Effective mass along ∇z from the ground state's density, in a face-centred orthorhombic lattice with space group Fmmm

In the infinite continuum, H = −∇² + (∇²√ρ)/√ρ has ground state √ρ, where

ρ = 1 + 0.9 C₁
C₁ = cos x cos y cos z

The coordinates are the phases of the reciprocal basis vectors, in which ∇² = ∂x² + 1.5∂y² + 2∂z². For small k along ∇z the lowest band is φ|k|². Bound φ = m/m*, which is also a mean-field condensate's superfluid fraction at this density.

Bounds are rounded outwards (lower ones down, upper ones up). Percentages come from the printed numbers.

For periodic u, the state √ρ exp(iκ(z + u)) has energy κ²J, where J = ⟨ρ|∇(z + u)|²⟩ is a mean over the cell. The best u is exact to order κ², so φ = min J/2. Term by term, 0.1 ≤ ρ ≤ 1.9, so φ ≥ 0.1. By Cauchy–Schwarz, any conserved current also gives a lower bound. A uniform one gives φ ≥ 1/⟨1/ρ⟩ ≥ 0.84, and straight streamlines (Leggett) the mean of each line's harmonic mean, φ ≥ 0.88. At fixed z, ρ averages to 1, so no u(z) improves on φ ≤ 1.

Any u has a residual r = ∇·ρ∇(z + u), and correcting it would lower J by exactly ⟨r (−∇·ρ∇)⁻¹ r⟩. Replacing ρ there by its extremes puts the minimum between J − R/0.1 and J − R/1.9, where R = ⟨r (−∇²)⁻¹ r⟩. These five waves are needed, with −∇²f = tf:

wave | t | mean square
f₁ = cos x cos y sin z | 4.5 | 1/8
f₂ = sin 2z | 8 | 1/2
f₃ = cos 2x sin 2z | 12 | 1/4
f₄ = cos 2y sin 2z | 14 | 1/4
f₅ = cos 2x cos 2y sin 2z | 18 | 1/8

∇z·∇C₁ = −2 f₁. So u = 0 has r = −1.8 f₁ and R = 1.8²×(1/8)/4.5 ≈ 0.09000, giving 0.550 ≤ φ ≤ 0.977, which gains nothing from below. Next vary u in f₁.

−∇·(C₁∇f₁) = (1/2) f₂ + (3/4) f₃ + (7/8) f₄ + (9/8) f₅

With coefficient c₁, J = 2 + 0.45 c₁ + 0.5625 c₁². Near its minimum, u = −0.4 f₁ has J ≈ 1.9100 and
r = 0.18 f₂ + 0.27 f₃ + 0.315 f₄ + 0.405 f₅.
Then R ≈ 0.00645 (31% from f₂, 27% from f₄, 24% from f₃ and the rest from f₅), so 0.922 ≤ φ ≤ 0.954. The best u has the symmetry of ∇z·∇ρ, and all such waves up to a cutoff give:

symmetrized waves in u | J/2 ≤ | φ ≥ | φ ≤ | width/(1 − φ) | time
1 with t ≤ 4.5 | 0.956 | 0.922 | 0.954 | 65% | 1 ms
3 with t ≤ 12 | 0.954 | 0.935 | 0.953 | 36% | 11 ms
7 with t ≤ 18 | 0.9515 | 0.9464 | 0.9512 | 9.7% | 4 ms
16 with t ≤ 32.5 | 0.95083 | 0.94979 | 0.95077 | 2.0% | 1 ms
36 with t ≤ 60 | 0.95067 | 0.95048 | 0.95066 | 0.36% | 9 ms
83 with t ≤ 100.5 | 0.950638 | 0.950616 | 0.950637 | 0.043% | 5 ms
184 with t ≤ 176 | 0.9506332 | 0.9506310 | 0.9506330 | 0.0041% | 18 ms
406 with t ≤ 300 | 0.95063266 | 0.95063255 | 0.95063266 | 0.00022% | 49 ms

So 1.05193103 ≤ m*/m ≤ 1.05193116. Second order in ρ − 1 gives 1 − 0.09000/2, which is provably too high, by about 8.8% of 1 − φ. Along ∇x, φ lies in [0.9758, 0.9759], so that direction is lighter. Along ∇y, φ lies in [0.9634, 0.9635], so that direction is lighter.

Changing the modulation gives:

ρ | second order | certified φ
1 + 0.45 C₁ | 0.9888 | [0.9885, 0.9886]